Delsarte–Yudin bounds for 12 particles on the sphere S⁹ with the Gaussian core exp(−r²)

N = 12 classical particles lie on the unit sphere in ℝ¹⁰, and r is the chord between two. The energy E sums exp(−r²) over all 66 pairs, and E₀ is its minimum.

Bounds are rounded outwards (lower ones down, upper ones up). Gaps come from the printed bounds.

With t = x·y = 1 − r²/2, a pair has f(t) = exp(2t − 2). The zonal polynomials of S⁹ are P₁ = t, P₂ = (10t² − 1)/9, P₃ = (4t³ − t)/3, P₄ = (56t⁴ − 24t² + 1)/33, … By the addition theorem, each structure factor S_k = 1 + (1/6) Σ_pairs P_k(t) is a sum of squares. For h = Σ c_k P_k,
E = 72 c₀ − 6 h(1) + Σ_pairs (f − h) + 6 Σ_(k≥1) c_k S_k,
so E₀ ≥ 72 c₀ − 6 h(1) if h ≤ f and c₁, c₂, … ≥ 0.

Where should h touch f? The uniform moments are ⟨t^j⟩ = 0, 1/10, 0, … If S₁ to S_m vanished, a particle's 11 partners would have Σ t^j = 12⟨t^j⟩ − 1 = −1, 1/5, −1, … up to j = m. Rule m, the Gauss or Radau quadrature for these sums, puts w partners at each root t of a polynomial. As f's derivatives are nonnegative, its Hermite interpolant there is an h ≤ f. Each has c_k ≥ 0, and proves E₀ ≥ 6 Σ w f. The last column is the rule's own 1 + Σ w P_(m+1)(t), which no real configuration can make negative. All entries are calculated from the unrounded t and w.
m | polynomial | t (w) | f(t) | lower bound | S_(m+1)
1 | 11t + 1 | −1/11 (11) | 0.1128 | 7.447 | −0.12
2 | (t + 1)(25t + 2) | −1 (0.13), −2/25 (10.87) | 0.01832, 0.1153 | 7.5355 | 1.2
At m = 3, 5t² + 45t + 4 has a root outside (−1, 1). Rule 2 has S₄ = 1.4, S₅ = 0.75, S₆ = 1.0, S₇ = 0.93, S₈ = 1.2, and nothing negative up to k = 14, so by duality those degrees add nothing.

For an explicit h of degree 2, round the nodes to −1, −0.1, −0.1 (doubled where h is tangent). Calculated unrounded and shown to 6 decimals, f's divided differences are
order 0: 0.018316, 0.110803, 0.110803
order 1: 0.102764, 0.221606
order 2: 0.132047
h = 0.018316 + 0.102764(t + 1) + 0.132047(t + 1)(t + 0.1)
= 0.134284 + 0.248016t + 0.132047t²
= 0.147489 + 0.248016 P₁ + 0.118842 P₂.
Here f − h = (t + 1)(t + 0.1)² f⁽³⁾(ξ)/6 ≥ 0, h(1) = 0.514347 and E₀ ≥ 7.533.

The best of 1000 numerical descents has, numerically, the same distances around every particle. Its pairs lie at t = −1/5 (×30), 0 (×36), where f = 0.09072, 0.1353. Its verified energy gives 7.5355 ≤ E₀ ≤ 7.5937. Random positions average 10.875, so the correlation energy (the amount that the upper bound saves) is 3.281. Relative to the correlation energy, the gap is 4.5% at degree 1 and 1.8% at 2.

Of the remaining gap of 0.0582, Σ (f − h) supplies over 99.9% (all shares are uncertified, and from unrounded values). Here the trial's pairs are assigned to the relaxed optimum's nearest shell in t:
r | partners, relaxed | partners, trial | share of gap
1.470 | 10.9 | 11 | over 99.9%
2.000 | 0.13 | 0 | 0%
The S_k supply under 0.1%. Forbidding P_k at degree 2 adds the last column to the relative gap. A 0 means zero within the solvers' tolerance.
k | c_k | loss
1 | 0.252 | 193%
2 | 0.122 | 2.7%
In every row, the relaxed S_k, trial S_k and share of gap are 0.

No slack term can exceed the gap, so a ground state has every r ≥ 1.04 (by interval bounds on the last f − h; the trial's least is 1.414) and S₁ ≤ 0.0582/(6c₁) ≤ 0.039, or |Σx| ≤ 0.69.